Delsarte–Yudin and Cohn–Woo three-point bounds for 7 axes on ℝP² with the logarithmic repulsion −ln r

N = 7 undirected axes in ℝ³ act as classical particles. Two at an angle θ have the distance r = sin θ. The energy E sums −ln r over all 21 pairs, and E₀ is its minimum.

Bounds are rounded outwards (lower ones down, upper ones up). The percentages that pairs and triples leave or close come from the printed bounds.

With t = cos²θ, a pair has f(t) = −½ ln(1 − t). The zonal polynomials of ℝP² are P₁ = (3t − 1)/2, P₂ = (35t² − 30t + 3)/8, P₃ = (231t³ − 315t² + 105t − 5)/16, P₄ = (6435t⁴ − 12012t³ + 6930t² − 1260t + 35)/128, … By the addition theorem, each structure factor S_k = 1 + (2/7) Σ_pairs P_k(t) is a sum of squares. For h = Σ c_k P_k,
E = 24.5 c₀ − 3.5 h(1) + Σ_pairs (f − h) + 3.5 Σ_(k≥1) c_k S_k,
so E₀ ≥ 24.5 c₀ − 3.5 h(1) if h ≤ f and c₁, c₂, … ≥ 0.

Where should h touch f? The uniform moments are ⟨t^j⟩ = 1/3, 1/5, 1/7, … If S₁ to S_m vanished, a particle's 6 partners would have Σ t^j = 7⟨t^j⟩ − 1 = 4/3, 2/5, 0, … up to j = m. Rule m, the Gauss or Radau quadrature for these sums, puts w partners at each root t of a polynomial. As f's derivatives are nonnegative, its Hermite interpolant there is an h ≤ f. Each has c_k ≥ 0, and proves E₀ ≥ 3.5 Σ w f. The last column is the rule's own 1 + Σ w P_(m+1)(t), which no real configuration can make negative. All entries are calculated from the unrounded t and w.
m | polynomial | t (w) | f(t) | lower bound | S_(m+1)
1 | 9t − 2 | 2/9 (6) | 0.1257 | 2.638 | −0.45
2 | t(10t − 3) | 0 (1.56), 3/10 (4.44) | 0, 0.1783 | 2.7741 | 1.7
At m = 3, 35t² + 30t − 9 has a root outside (0, 1). Rule 2 has S₄ = 1.7, S₅ = −0.56, S₆ = 2.0, S₇ = 1.2, S₈ = 0.36. Imposing S_k ≥ 0 up to k = 14 gives 2.77865.

For an explicit h of degree 2, round the nodes to 0, 0.3, 0.3 (doubled where h is tangent). Calculated unrounded and shown to 5 decimals, f's divided differences are
order 0: 0, 0.17834, 0.17834
order 1: 0.59446, 0.71429
order 2: 0.39942
h = 0.59446t + 0.39942t(t − 0.3)
= 0.47463t + 0.39942t²
= 0.2381 + 0.54466 P₁ + 0.0913 P₂.
Here f − h = t(t − 0.3)² f⁽³⁾(ξ)/6 ≥ 0, h(1) = 0.87406 and E₀ ≥ 2.774.

Could real particles follow rule 2? Call its shells A, B. The polynomials ℓ_a = Σ ℓ_ak P_k that are 1 on shell a and 0 on the others are −0.1111 − 2.2222 P₁, 1.1111 + 2.2222 P₁. Sums of their products would be uniform averages, so a pair in shell c, at t, would carry 7 Σ ℓ_ak ℓ_bk P_k(t)/n_k − ℓ_a(1)δ_bc − ℓ_b(1)δ_ac triangles with the other sides a and b, where n_k = 1, 5 counts harmonics. The table uses the unrounded t and ℓ.
ab on c | Gram determinant (best signs) | count
AA on A | 1 | 1.296
AB on A | 0.7 | −0.741
BB on A | 0.4 | 5.185
AA on B | 0.7 | −0.259
AB on B | 0.4 | 1.815
BB on B | 0.429 | 1.63
The count is negative for AB on A and AA on B.

For three distinct particles x, y, z let u = x·y, v = x·z, p = y·z − uv and q = (1 − u²)(1 − v²). The zonal polynomials of the azimuths about x become Q₀ = 1, Q₁ = p, Q₂ = 2p² − q, Q₃ = 4p³ − 3pq, Q₄ = 8p⁴ − 8p²q + q², Q₅ = 16p⁵ − 20p³q + 5pq², … Averaged over triples, for i, j of the parity of k, M_k[i, j] = 5⟨u^i v^j Q_k⟩ + ⟨u^(i+j) (1 − u²)^k⟩ is positive semidefinite, by the same addition theorem, and the Gram determinant requires q ≥ p². A semidefinite program adds this up to total degree D, and interval arithmetic verifies its bound.
D | moments | nearest shells t (w) with w > 0.06, uncertified | lower bound | seconds
8 | 14 | 0 (1), 0.1 (1.2), 0.32 (3.8) | 2.78294 | 0.1
12 | 33 | 0 (0.9), 0.11 (1.7), 0.33 (3.4) | 2.78613975 | 1.1

The best of 1000 numerical descents has, numerically, the point group Oh, 2 kinds of site (4 + 3) and the Delaunay coordinations 4 (×3), 6 (×4). Its pairs lie at t = 0 (×3), 1/9 (×6), 1/3 (×12), where f = 0, 0.05889, 0.2027. Its verified energy gives 2.78613975 ≤ E₀ ≤ 2.78613976. Random positions average 6.444, so the correlation energy (the amount that the upper bound saves) is 3.658. Pairs alone leave 0.20% of the correlation energy. Triples close 57.3% of that at D = 8 and over 99.9% at D = 12, leaving under 10⁻⁵%.

At D = 12 the gain over pairs (uncertified) falls to under 1% without M₁, under 1% without M₂ and 5% without M₃. It stays above 95% without any one of q ≥ p², M₀, M₄ and M₅. These tests don't cover the other constraints. No pair's slack can exceed the gap, so interval bounds on it show that a ground state has every r in [0.816, 0.817], [0.942, 0.943] or [0.999, 1].